Lower bounds from smaller clusters, for a biexciton with hole mass 1 and electron mass 1 in a plane

Four point charges move in a continuous plane, with H = Σ pᵢ²/2mᵢ + Σᵢ<ⱼ qᵢqⱼ/rᵢⱼ and ħ = 1. Particles 1 to 4 have charges +1, +1, −1, −1 and masses 1, 1, 1, 1. E is the bottom of the spectrum, at zero total momentum, with identical particles symmetric in space. Labels such as 13 name groups of particles. Bound E by splitting H.

Bounds are rounded outwards (lower ones down, upper ones up). Gaps, and percentages of them, come from the printed numbers.

If H is split into pieces, E is at least the sum of their ground energies. An attraction −g/r with kinetic energy νk²/2, where the momentum k is conjugate to the separation, has the ground energy −2g²/ν. An isolated pair has ν = 1/mᵢ + 1/mⱼ:
attracting pairs | g | ν | energy alone
13, 14, 23, 24 | 1 | 2 | −1

Drop the repulsions (12, 34) and divide each particle's kinetic energy equally among its attractions. Rounded down, the pairs get ν₁₃ = ν₁₄ = ν₂₃ = ν₂₄ = 1, so E ≥ −2[4 × 1/1] = −8.0000. Tuning the shares was found to gain under 1%.

At zero total momentum p₁ can be eliminated, and any combination Σcₙpₙ with cⱼ − cᵢ = 1 (and c₁ = 0) is conjugate to the separation of i and j. A semidefinite program picks
k₁₃ = 0.586p₂ + p₃ + 0.414p₄, ν₁₃ = 1.456
k₁₄ = 0.586p₂ + 0.414p₃ + p₄, ν₁₄ = 1.456
k₂₃ = −0.586p₂ + 0.414p₃ − 0.172p₄, ν₂₃ = 1.456
k₂₄ = −0.586p₂ − 0.172p₃ + 0.414p₄, ν₂₄ = 1.456
To three decimals, Σνk² is 2p₂² + 1.998p₃² + 1.998p₄² + 2p₂·p₃ + 2p₂·p₄ + 1.996p₃·p₄, and twice the kinetic energy is 2p₂² + 2p₃² + 2p₄² + 2p₂·p₃ + 2p₂·p₄ + 2p₃·p₄. Unrounded, the latter minus the former is positive semidefinite. So E ≥ −2[4 × 1/1.456] ≥ −5.4946.

A triple can also keep part of a repulsion. Each takes a positive part of the kinetic form, which fixes its three ν (rounded here, with their shares of the isolated values; the rest of each is spent in triples that lack that pair). Its energy is at least inf (hφ)/φ for its Hamiltonian h and any φ > 0 (Barta). Here log φ is a polynomial of 255 terms in compactified distances, and Bernstein expansions verify the infimum. With optimized shares:
134 (and likewise 123, 124, 234): potential −0.5/r₁₃ − 0.5/r₁₄ + 0.5/r₃₄, with ν₁₃ = 0.9506 (48%), ν₁₄ = 0.9506 (48%), ν₃₄ = 0.1877 (9.4%). Its pair 13 alone would have −0.5260, and the triple is above −0.64107.
So E ≥ −4 × 0.64107 ≥ −2.5643.

From above, 200 correlated Gaussians give E ≤ −2.1928, in ball arithmetic. Relative to that energy:
pieces | E ≥ | gap | seconds
pairs, equal shares | −8.0000 | 265% | –
pairs, mixed momenta | −5.4946 | 151% | 0.02
triples | −2.5643 | 17% | 42
Thus −2.5643 ≤ E ≤ −2.1928, from the row for triples. Triples close 89% of the gap that pairs leave.

The rest is uncertified. The triples' own trial energies add up to −2.5414, so up to about 6.2% of their gap comes from bounding them, and the rest from the splitting. With the repulsions dropped, the best triples would give about −5.29. In the Gaussian state the repulsion is 1.72 (12, 34), or 52% of the pairs' gap of 3.3018.

The relaxations' optimal ⟨1/r⟩, beside the Gaussian state's:
pairs | coupling | pairs' optimum | triples' optimum | Gaussians
12, 34 | +1 | dropped | 0.74 | 0.858
13, 14, 23, 24 | −1 | 2.75 | 1.6 | 1.53